Band minimum with Rashba spin–orbit coupling, in a rectangular lattice with plane group p2mg

A spin-½ particle in the infinite plane has H = p² + 1.5 p₁σy − 1.5 p₂σx + V, where p₁ and p₂ are the components of −i∇ along ∇x and across it (on the side of ∇y), and

V = 0.8 C₁ − 2 C₂ − 0.6 C₃
C₁ = cos y
C₂ = sin x sin y
C₃ = cos 2x

The coordinates are the phases bᵢ·r of the cell's reciprocal basis, so ∇² = ∂x² + 2∂y², with energies in units of ħ²b₁²/2m. Reciprocal vectors G = (h, j) have integer entries, and |G|² = h² + 2j². Bound its least energy E₁ over all Bloch vectors.

Bounds are rounded outwards (lower ones down, upper ones up), and squared distances are rounded up. Percentages come from the printed numbers.

Term by term V ≥ −(0.8×1 + 2×1 + 0.6×1) = −3.4, and subdividing the cell proves V ≥ v = −1.63. First bound E₀, the least energy of p² + V, whose eigenfunction is positive and so fully symmetric.

function | t = p² | mean square
f₁ = 1 | 0 | 1
f₂ = cos y | 2 | 1/2
f₃ = sin x sin y | 3 | 1/4
f₄ = cos 2x | 4 | 1/2
f₅ = cos 2y | 8 | 1/2
f₆ = sin x sin 2y | 9 | 1/4
f₇ = sin 3x sin y | 11 | 1/4
f₈ = cos 2x cos 2y | 12 | 1/4

C₁f₁ = f₂
C₂f₁ = f₃
C₃f₁ = f₄
Vf₁ = 0.8 f₂ − 2 f₃ − 0.6 f₄
C₁f₃ = (1/2) f₆
C₂f₃ = (1/4) f₁ − (1/4) f₄ − (1/4) f₅ + (1/4) f₈
C₃f₃ = −(1/2) f₃ + (1/2) f₇
Vf₃ = −0.5 f₁ + 0.3 f₃ + 0.5 f₄ + 0.5 f₅ + 0.4 f₆ − 0.3 f₇ − 0.5 f₈

Orthogonal to f₁ and f₃, p² + V ≥ t + v ≥ 2 − 1.63 = 0.37. So E = −0.611 is a lower bound if the Schur complement of p² + V − E on f₁ and f₃ is nonnegative. Each other function lowers that by at most the product of its couplings over t + v − E, which leaves [[a, b], [b, c]], with
a = 0.611 − 0.32/0.981 − 0.18/2.981 ≥ 0.2244
c = 0.97775 − 0.125/2.981 − 0.125/6.981 − 0.04/7.981 − 0.0225/9.981 − 0.0625/10.981 ≥ 0.9049
|b| = |−0.5 + 0.15/2.981| ≤ 0.4497
As a > 0 and ac ≥ b², E₀ ≥ −0.611. From above, f₁ + u f₃ has energy (−u + 0.825 u²)/(1 + 0.25 u²), and u = 0.56 gives E₀ ≤ −0.279. More functions give −0.4265 ≤ E₀ ≤ −0.4264.

Without V the least energy is min [p² − 1.5 |p|] = −0.5625, so E₁ ≥ −2.193. Multiplying the minimizing spinor plane wave by that eigenfunction gives E₁ ≤ E₀ − 0.5625 ≤ −0.988. Completing squares, H = (p₁ + 0.75σy)² + (p₂ − 0.75σx)² − 1.125 + V. A gauge field, even a matrix one, can't bring the kinetic energy below that of the spinor's modulus, so this diamagnetic inequality gives E₁ ≥ E₀ − 1.125 ≥ −1.552. Or give a share s of p² to the spin terms and the rest to V, and add the two parts' least energies. These rows include the best of s = 0.1, 0.2, …, 0.9:

s | spin part ≥ | lattice part ≥ | E₁ ≥
0.5 | −1.125 | −0.660 | −1.785
0.7 | −0.804 | −0.831 | −1.635
0.9 | −0.625 | −1.125 | −1.750

V's symmetries, with the spin turned to match, and time reversal leave 1/4 of the zone, a quadrilateral with corners Γ = (0, 0), X = (1/2, 0), Y = (0, 1/2) and S = (1/2, 1/2). Keep 130 spinor waves, and use H ≥ p² − 1.5 |p| − 1.63 on the rest, with |p| ≥ |G| − max |k|, in a Schur complement at energy 0.8, to get a lower matrix. Cut the domain into cells, and let μ be the lower matrix's least eigenvalue at k, which is at most the lowest band there. For any point c, μ − |k − c|² is concave in k, so its least value at the corners bounds the whole cell. With rounded entries, eight triangles give E₁ ≥ −1.241:

corners | μ there | c | squared distance to c | least difference
Γ, (0, 1/4), (1/4, 1/4) | −1.142, −1.192, −1.200 | (0.14, 0.18) | 0.085, 0.030, 0.022 | −1.227
Γ, X, (1/4, 1/4) | −1.142, −1.127, −1.200 | (0.24, 0.13) | 0.092, 0.102, 0.029 | −1.234
(0, 1/4), Y, (1/4, 1/4) | −1.192, −1.169, −1.200 | (0.14, 0.35) | 0.040, 0.065, 0.033 | −1.234
(1/4, 1/4), Y, (1/4, 1/2) | −1.200, −1.169, −1.211 | (0.21, 0.39) | 0.041, 0.069, 0.026 | −1.241
(1/4, 1/4), (1/4, 1/2), (3/8, 3/8) | −1.200, −1.211, −1.199 | (0.25, 0.39) | 0.040, 0.025, 0.017 | −1.240
(1/4, 1/4), X, (1/2, 1/4) | −1.200, −1.127, −1.154 | (0.33, 0.17) | 0.020, 0.087, 0.042 | −1.220
(1/4, 1/4), (1/2, 1/4), S | −1.200, −1.154, −1.178 | (0.36, 0.36) | 0.037, 0.044, 0.059 | −1.237
(3/8, 3/8), (1/4, 1/2), S | −1.199, −1.211, −1.178 | (0.31, 0.46) | 0.019, 0.007, 0.040 | −1.218

Ritz's value at about (0.270, 0.500), found by the bisection below, gives E₁ ≤ −1.210588. The slack is the distance to the best upper bound, as a share of E₀ − E₁ ≈ 0.784. Now bisect the worst cell repeatedly, each half keeping its parent's bound if that is better. Here the corner values and distances aren't rounded.

method | E₁ ≥ | slack | time
diamagnetic | −1.552 | 44% | –
sharing, s = 0.7 | −1.635 | 54% | –
two triangles | −1.348 | 18% | 41 ms
eight triangles | −1.239 | 3.6% | 0.2 s
30 triangles | −1.2131 | 0.32% | 0.5 s
120 triangles | −1.210605 | 0.0022% | 2.9 s

So −1.210605 ≤ E₁ ≤ −1.210588. At Γ the band is at least −1.142, so the minimum isn't there. The spin terms gain between 1.39 and 1.40 times what they do without V. At other couplings:

spin–orbit terms times | E₀ − E₁ | without V | a near-best k
0.5 | [0.189, 0.191] | 0.141 | (0.36, 0)
1 | [0.784, 0.785] | 0.563 | (0.27, 0.50)
1.5 | [1.634, 1.635] | 1.266 | (0, 0.19)